Ising network of six spins with a uniform cavity mode

With Pauli matrices X, Y, Z, and no cut-off on the quanta, whose energy is the unit,
H = h + a†a + gV(a + a†), g = 0.2,
h = 0.5(X₁ + X₂ + X₃ + X₄ + X₅ + X₆) + 0.25(Z₁Z₂ + Z₁Z₆ + Z₂Z₃ + Z₂Z₆ + Z₃Z₄ + Z₃Z₅ + Z₄Z₅ + Z₅Z₆),
V = Z₁ + Z₂ + Z₃ + Z₄ + Z₅ + Z₆.
Enclose the lowest energy E.

Bounds are rounded outwards (lower ones down, upper ones up). Gaps come from the printed numbers.

h has the lowest level −3.2157. With |A|² = A†A, dropping |a + gV|² leaves h − 0.04V² ≥ −3.376, where
V² = 6 + 2(Z₁Z₂ + Z₁Z₃ + Z₁Z₄ + Z₁Z₅ + Z₁Z₆ + Z₂Z₃ + Z₂Z₄ + Z₂Z₅ + Z₂Z₆ + Z₃Z₄ + Z₃Z₅ + Z₃Z₆ + Z₄Z₅ + Z₄Z₆ + Z₅Z₆).
The bound ignores the commutators
C = [h, V] = −i(Y₁ + Y₂ + Y₃ + Y₄ + Y₅ + Y₆),
D = [V, C] = −2(X₁ + X₂ + X₃ + X₄ + X₅ + X₆),
C†C = 6 + 2(Y₁Y₂ + Y₁Y₃ + Y₁Y₄ + Y₁Y₅ + Y₁Y₆ + Y₂Y₃ + Y₂Y₄ + Y₂Y₅ + Y₂Y₆ + Y₃Y₄ + Y₃Y₅ + Y₃Y₆ + Y₄Y₅ + Y₄Y₆ + Y₅Y₆).

Eigenstates have ⟨[H, Va]⟩ = ⟨(C − V)a − gV²⟩ = 0. Adding cg times this and its adjoint turns the square into |a + g(1 − c)V − gcC|², and leaves h − g²[(1 + c²)V² − c(1 − c)D + c²C†C]. Its lowest level, a lower bound on E for any c, is at least −3.328 at c = 0.15, −3.321 at 0.2, −3.320 at 0.25, −3.323 at 0.3 and −3.342 at 0.4 (near the best of eleven values tried, 20 ms in all). For c = 0.25 the operator is
h − 0.0425V² + 0.0075D − 0.0025C†C = −0.27 + 0.485(X₁ + X₂ + X₃ + X₄ + X₅ + X₆) − 0.005(Y₁Y₂ + Y₁Y₃ + Y₁Y₄ + Y₁Y₅ + Y₁Y₆ + Y₂Y₃ + Y₂Y₄ + Y₂Y₅ + Y₂Y₆ + Y₃Y₄ + Y₃Y₅ + Y₃Y₆ + Y₄Y₅ + Y₄Y₆ + Y₅Y₆) + 0.165(Z₁Z₂ + Z₁Z₆ + Z₂Z₃ + Z₂Z₆ + Z₃Z₄ + Z₃Z₅ + Z₄Z₅ + Z₅Z₆) − 0.085(Z₁Z₃ + Z₁Z₄ + Z₁Z₅ + Z₂Z₄ + Z₂Z₅ + Z₃Z₆ + Z₄Z₆).

The adiabatic bound works with the coordinate q = (a + a†)/2 instead. The zero-point energy of an oscillator of frequency κ gives a†a ≥ (1 − κ²)q² − (1 − κ)/2, and what is left can be minimized at each q. The lowest level of h + 0.4qV is concave in q, so it lies above its chords, and its slope is at most 2.4 in size. At q = 0, ±0.2, …, ±1.4 it is at least −3.216, −3.231, −3.276, −3.35, −3.453, −3.584, −3.744, −3.93. With κ = 0.65 the worst piece is −3.216 − 0.075q + 0.5775q² − 0.175, at q ≈ 0.065, so E ≥ −3.394. A finer and wider grid gives −3.327 at κ = 0.8, and a coherent state at q = 0 gives E ≤ −3.215.

Ritz gives −3.2726 with 1 quantum, −3.27881 with 2 and −3.2796273 with 4. From below, E ≥ x if every 64×64 pivot Fₙ = h + n − x − (n + 1)g²VFₙ₊₁⁻¹V is positive, where a completed square shows Fₙ ≥ n/2 for large n. With that and Ritz at 17 quanta, E is in [−3.2796364, −3.2796363] (90 ms). Relative to the shift from h's level (≈ 0.0639) the gaps are 151% (square), 63% (commutator) and 74% (adiabatic).

uncertified means | h | V² | D | C†C
lowest level at c = 0 | −3.20 | 4.48 | 11.47 | 7.45
at c = 0.25 | −3.20 | 4.40 | 11.44 | 7.55
Ritz state, with ⟨a†a⟩ ≈ 0.035 | −3.17 | 4.12 | 11.22 | 8.70

As g varies, with the lower bounds on the left:
g | square | commutator (c) | adiabatic (κ) | E | coherent state
0.05 | −3.225 | −3.222 (0.25) | −3.224 (0.985) | [−3.220, −3.219] | −3.215
0.1 | −3.253 | −3.240 (0.25) | −3.241 (0.95) | [−3.231, −3.230] | −3.215
0.15 | −3.302 | −3.271 (0.25) | −3.276 (0.88) | [−3.250, −3.249] | −3.215
0.2 | −3.376 | −3.320 (0.25) | −3.327 (0.8) | [−3.280, −3.279] | −3.215
0.3 | −3.655 | −3.528 (0.25) | −3.513 (0.45) | [−3.403, −3.402] | −3.215
0.4 | −4.656 | −4.594 (0.1) | −4.853 (0.05) | [−4.423, −4.422] | −4.365